Particular solutions in a notched hexagon

The vertices are A(0, 0), B(2, 0), C(3, 3), D(1, 3), E(0, 2) and F(1, 1), anticlockwise. Enclose the lowest eigenvalues of the continuum −∇² with hard walls.

Bounds are rounded outwards (lower ones down, upper ones up), and the relative error ε is rounded up.

In polar coordinates about a corner, with θ = 0 on the next side and continuous across the polygon, write [ν] = J_ν(2r) sin νθ. If ν is a multiple of 180°/angle, this vanishes on both adjacent sides. The sum u of the terms below solves −∇²u = 2²u exactly, and is fitted to be small on the walls. Every fit starts from an accurate finite-element estimate of the level.

corner | angle | terms | r, θ at (1.6, 2) | value there
A | 45° | −1.47[4] | 2.561, 51.3° | 0.2496
B | 108.43° | 1.12[1.660] − 3.25[3.320] | 2.040, 29.7° | −1.0939
C | 71.57° | 1.83[2.515] | 1.720, 35.5° | 0.8261
D | 135° | 1.47[4/3] − 2.87[8/3] − 2.03[4] | 1.166, 76.0° | 1.1586
E | 90° | −2.28[2] − 1[4] | 1.600, 45.0° | −1.1024
F | 270° | 1.02[2/3] − 0.8[4/3] + 0.4[2] + 0.03[8/3] + 0.3[10/3] + 2.81[4] − 0.88[14/3] | 1.166, 194.0° | 0.9630

side | u at its midpoint, corner by corner | proved bound on its size along the side
AB | −0.3374 − 0.3937 + 0.6418 + 0.0811 = −0.0082 | 0.0090
BC | −0.459 + 1.081 − 0.307 − 0.290 = 0.025 | 0.032
CD | 0.1066 − 0.8016 + 0.0209 + 0.6625 = −0.0116 | 0.018
DE | 0.4129 − 0.5630 + 0.1886 − 0.0320 = 0.0065 | 0.017
EF | 0.2178 + 0.8628 − 0.0274 − 1.0482 = 0.0050 | 0.0089
FA | 1.0437 − 0.4841 − 1.5961 + 1.0326 = −0.0039 | 0.0091

On the disc of radius 1 about (1.6, 2), the angular mean of u is 1.001 J₀(2r), whose square integrates to 1.001²π×1²(J₀² + J₁²), with J₀ = 0.224 and J₁ = 0.577 at the rim. So ‖u‖ ≥ 1.09. Then ε = (wall maximum)√area/‖u‖ ≤ 0.032√6/1.09 ≤ 0.072, and Moler–Payne puts a level between 2²/(1 ± ε), in [3.73, 4.32]. It is λ₁, since finite elements prove λ₂ ≥ 8.06. Longer sums, with the wavenumber refitted, give:

terms | relative error ε | lower | upper | time
24 | 0.0017 | 4.000 | 4.015 | 0.2 s
32 | 0.00032 | 4.0059 | 4.0086 | 0.2 s
40 | 3.6×10⁻⁵ | 4.00709 | 4.00739 | 0.3 s
48 | 4.3×10⁻⁶ | 4.007226 | 4.007261 | 0.3 s

With one corner left out and all 40 terms placed at the others, ε is 0.50 without F (ν = 2/3), 0.020 without D (ν = 4/3), 0.0034 without B (ν = 1.660), 0.00036 without C (ν = 2.515), 3.6×10⁻⁵ without E (ν = 2) and 2.0×10⁻⁵ without A (ν = 4).

Higher levels are enclosed in the same way, and numbered by finite-element bounds on their neighbours.

level | the one before ≤ | the next ≥ | ε, 48 terms | enclosure
2 | 4.01 | 10.2 | 1.7×10⁻⁵ | 8.15109 to 8.15138
3 | 8.16 | 12.9 | 1.2×10⁻⁵ | 10.31083 to 10.31109
4 | 10.4 | 17.5 | 1.3×10⁻⁵ | 13.08975 to 13.09010